A moment hierarchy for spins 5/2 on a 12-site fragment of the simple cubic lattice

All 12 sites have spin s = 5/2. H = Σ J Sᵢ·Sⱼ over 16 bonds:
J = 1 on 1–2, 1–7, 2–3, 2–8, 3–9, 4–5, 4–7, 5–6, 5–8, 6–9, 7–8, 8–9, 8–10, 8–11, 10–12, 11–12
It has 2.2×10⁹ states and 16 site symmetries. Enclose its ground-state energy E₀.

Bounds are rounded outwards (lower ones down, upper ones up). Gaps and percentages come from the printed bounds.

Luttinger–Tisza. As a matrix, J + diag(μ) ⪰ 0 for μ = 2 on {1,3,4,6,10,11,12}, 3 on {2,5,7,9} and 6 on {8}. Then H + ½Σ μSᵢ² is a sum of squares, and E₀ ≥ −½Σ μ s(s+1) = −½(7×2×8.75 + 4×3×8.75 + 6×8.75) ≥ −140.00. With s² instead, unentangled states have ⟨H⟩ ≥ −100.00.

Or split H into solvable pieces and their symmetry images, and add up the minima. S(A) sums the spins on the sites A:
  S₂·S(1,3,8) ≥ −(5/2)×(15/2 + 1) = −21.25; likewise S₅·S(4,6,8), S₇·S(1,4,8) and S₉·S(3,6,8)
  S(8,12)·S(10,11) ≥ −5×(5 + 1) = −30
So E₀ ≥ −4×21.25 − 30 = −115. Luttinger–Tisza's optimum would make S₂·S(1,3,8) ≈ −26.2, below its minimum.

From above, couple spins of sizes a and b to c (a ⊗ b → c), step by step. In a coupled state Sᵢ acts as gᵢS(A) (projection theorem), with g = 1 at first. Joining A to B adds the energy K times the product S(A)·S(B), where K = Σ J gᵢgⱼ over the bonds between them:
  Align S(1,3,4,6,8) to 25/2: g = 1/5.
  Align S(2,5,7,9) to 10: g = 1/4.
  Align S(10,11) to 5: g = 1/2.
  S(10,11) with S₁₂, 5 ⊗ 5/2 → 5/2: product (8.75 − 30 − 8.75)/2 = −15, K = 2×1×(1/2) = 1, energy −15; g scales by (30 − 15)/8.75 = 12/7 and −5/7.
  S(1,3,4,6,8) with S(10,11,12), 25/2 ⊗ 5/2 → 10: product (110 − 168.75 − 8.75)/2 = −33.75, K = 2×1×(1/5)×(6/7) = 12/35, energy −81/7; g scales by (168.75 − 33.75)/110 = 27/22 and −5/22.
  S(1,3,4,6,8,10,11,12) with S(2,5,7,9), 10 ⊗ 10 → 0: product (0 − 110 − 110)/2 = −110, K = 12×1×(27/110)×(1/4) = 81/110, energy −81.
So E₀ ≤ −15 − 81/7 − 81 = −753/7, with S = 0.

Matrix-product states of spin 0 keeping 10, 30 and 100 multiplets (1 s) certify E₀ ≤ −110.45, −110.7473 and −110.7496. From below, minimize ⟨H⟩ over moments that obey ⟨O†O⟩ ≥ 0 for O in a growing span of operators, and two commutator conditions that any ground state meets. Quadratics are Sᵢ·Sⱼ, Sᵢ×Sⱼ and the symmetric traceless tensors SᵢᵃSⱼᵇ (also with i = j). Gaps are relative to the best trial energy, −110.7496:
  the identity and the 12 spins, which is Luttinger–Tisza with the best μ (16 moments, <0.1 s): E₀ ≥ −140.00, gap 26%
  + quadratics on the 16 bonds (95 moments, <0.1 s): E₀ ≥ −111.55, gap 0.72%
  + quadratics on 40 pairs within distance 2 (231 moments, 0.2 s): E₀ ≥ −110.93, gap 0.16%
  + quadratics on all 66 pairs (304 moments, 0.4 s): E₀ ≥ −110.89, gap 0.13%
  + ⟨[H, Sᵢ·Sⱼ×Sₖ]⟩ = 0 (304 moments, 0.2 s): E₀ ≥ −110.87, gap 0.11%
  + ⟨[O†, [H, O]]⟩ ≥ 0 (304 moments, 0.6 s): E₀ ≥ −110.841, gap 0.083%
  + Sᵢ(Sⱼ·Sₖ) and Sᵢ·Sⱼ×Sₖ on connected sites (923 moments, 1 s): E₀ ≥ −110.7535, gap 0.0035%
So −9.22946 ≤ E₀/12 ≤ −9.22913. Entanglement gains at least −100 + 110.7496 = 10.7496, and the enclosure's width, 0.0039, is 0.036% of that.

The quadratics gain 29.11 in reaching −110.89. That bound falls to −112.98 (7% of the gain lost) without Sᵢ·Sⱼ, falls to −130.48 (67% of the gain lost) without Sᵢ×Sⱼ and barely changes without the tensors.

Uncertified mean ⟨Sᵢ·Sⱼ⟩ in the last relaxation (trial state in brackets), for 36 of the 66 pairs:
  distance 1: −7.13 (−7.13) on 8 pairs like 1–2, −6.42 (−6.42) on 4 pairs like 2–8, −6.60 (−6.60) on 2 pairs like 8–10, −7.41 (−7.41) on 2 pairs like 10–12
  distance 2: 5.98 (5.98) on 4 pairs like 1–3, 6.06 (6.06) on 4 pairs like 1–8, 5.72 (5.72) on 2 pairs like 2–5
  distance 3: −5.88 (−5.88) on 8 pairs like 1–5
  distance 4: 5.72 (5.72) on 2 pairs like 1–6
The pieces' gap of 3.8% arises as the trial state's unrounded correlations give S₂·S(1,3,8) ≈ −20.69 against −21.25 and S(8,12)·S(10,11) ≈ −28.0 against −30.

With ⟨H⟩ at most the trial energy, quadratics and commutators certify that in any ground state ⟨Sᵢ·Sⱼ⟩, averaged over the 4 pairs like 2–8, is in [−6.45, −6.37], below the unentangled limit −6.25. Likewise S(S+1) ≤ 0.7, so the total spin is 0. As no loop is frustrated, Lieb–Mattis agrees.